Binary alloy on the hcp lattice, with V₁, V₁′, V₃ and W

The infinite hcp lattice consists of the integer points (x, y, z) with x − y ≡ 0 mod 3 for even z and x − y ≡ 1 mod 3 for odd z, with metric R² = x² + xy + y² + 2z². Each site has an occupation n = 0 or 1, and H = Σ V nᵢnⱼ + Σ W nᵢnⱼnₖ, counting each pair once, with couplings labelled by symmetry class. A solute atom has n = 1, and a host atom n = 0. W acts on every image of the equilateral triangle (0,0,0), (1,1,0), (−1,2,0) (1 per site).

class | R² | example | pairs per site
1 | 3 | (0,0,0) to (1,1,0), Δz = 0 | 3
1′ | 3 | (0,0,0) to (1,0,1), Δz = ±1 | 3
3 | 8 | (0,0,0) to (0,0,2) | 1

Bound the least energy per site E₀ at each concentration θ from 0 to 1/2, for (V₁, V₁′, V₃, W) = (10, 8, 3, 2).

With spatial averages θ = ⟨n⟩, P = ⟨nᵢnⱼ⟩ and T = ⟨nᵢnⱼnₖ⟩, the energy per site is E = 3V₁P₁ + 3V₁′P₁′ + V₃P₃ + WT. An inequality that holds in every state of a small cluster can be averaged over all the cluster's symmetry images. That makes it a linear constraint on these moments in any configuration, periodic or not. Below, a, b, c, … are the values on a cluster's sites, in order, and brackets give the classes of their pairs. Coexisting domains of two structures attain the chord between their points (θ, E). Kanamori's method proves a chord to be E₀ by writing E minus the chord as a sum of nonnegative terms.

For (10, 8, 3, 2), E = 30P₁ + 24P₁′ + 3P₃ + 2T. A search of periodic cells suggests these structures, with moments (θ, P₁, P₁′, P₃, T):
I: the pure host; (0, 0, 0, 0, 0); E = 0
II: solute atoms only where 2x − z ≡ 0 mod 5 (10-site cell, space group C2/c); (1/5, 0, 0, 0, 0); E = 0
III: solute atoms only at (0,0,0), (0,2,1), with periods (0,0,2), (2,2,0), (−2,4,0) (8-site cell, D0₁₉ order); (1/4, 0, 0, 1/4, 0); E = 3/4
IV: solute atoms only where x + z ≡ 0 mod 3 (6-site cell, space group C2/c); (1/3, 0, 1/9, 0, 0); E = 8/3
V: solute atoms only where 2x − z ≡ 0, 1 mod 5 (10-site cell, space group C2/c); (2/5, 1/15, 2/15, 0, 0); E = 26/5
VI: solute atoms only where x + y ≡ 0 mod 2 (4-site cell, B19 order); (1/2, 1/6, 1/6, 1/2, 0); E = 21/2

Chord I–II is exact, as E = 30P₁ + 24P₁′ + 3P₃ + 2T ≥ 0.
On the triangular bipyramid a (1,0,−1), b (2,−1,0), c (0,0,0), d (1,1,0), e (1,0,1) [bc, bd, cd in class 1; ab, ac, ad, be, ce, de in 1′; ae in 3], the integer N = a+b+c+d+e has ⟨N⟩ = 5θ and ⟨N²⟩ = 5θ + 6P₁ + 12P₁′ + 2P₃, so (N−1)(N−2) ≥ 0 gives L₁ = 1 − 5θ + 3P₁ + 6P₁′ + P₃ ≥ 0.
Chord II–III is exact, as E − (15θ − 3) = 3L₁ + 21P₁ + 6P₁′ + 2T ≥ 0.
On the regular tetrahedron a (2,−1,0), b (0,0,0), c (1,1,0), d (1,0,1) [ab, ac, bc in 1; ad, bd, cd in 1′], N = a+b+c+d has ⟨N⟩ = 4θ and ⟨N²⟩ = 4θ + 6P₁ + 6P₁′, so (N−1)(N−2) ≥ 0 gives L₂ = 1 − 4θ + 3P₁ + 3P₁′ ≥ 0.
Chord III–IV is exact, as E − (23θ − 5) = 3L₁ + 2L₂ + 15P₁ + 2T ≥ 0.
On (0,0,0), (1,1,0), (−1,2,0) [all pairs in class 1], (a+b+c−1)(a+b+c−2) ≥ 0 gives L₃ = 1 − 3θ + 3P₁ ≥ 0.
Chord IV–V is exact, as E − (38θ − 10) = 3L₁ + 2L₂ + 5L₃ + 2T ≥ 0.
On the sites of L₁, N = a+b+c+d+e has ⟨N⟩ = 5θ and ⟨N²⟩ = 5θ + 6P₁ + 12P₁′ + 2P₃, so (N−2)(N−3) ≥ 0 gives L₄ = 3 − 10θ + 3P₁ + 6P₁′ + P₃ ≥ 0.
Chord V–VI is exact, as E − (53θ − 16) = 2L₂ + 5L₃ + 3L₄ + 2T ≥ 0.

The formation energies E − 59θ are −59/5 (II), −14 (III), −17 (IV), −92/5 (V) and −19 (VI). A linear program at fixed θ also bounds E₀, starting from the range that the one-site moment leaves each term alone (Fréchet's inequalities). The table gives its bound at the θ of II, III, IV, V and VI as larger clusters are admitted, and the worst gap there, relative to the 506/125 by which V beats a random arrangement with the same θ, which has E = 1156/125.

θ | 1/5 | 1/4 | 1/3 | 2/5 | 1/2 | gap
each term alone (Fréchet) | 0 | 0 | 0 | 0 | 0 | 259%
plus L on ≤ 3 sites | 0 | 0 | 0 | 2 | 5 | 136%
plus L on ≤ 4 sites | 0 | 0 | 8/3 | 26/5 | 9 | 37%
plus L on ≤ 5 sites | 0 | 3/4 | 8/3 | 26/5 | 21/2 | 0

The searches whose results were kept took 0.04 s, with candidate clusters and inequalities already listed.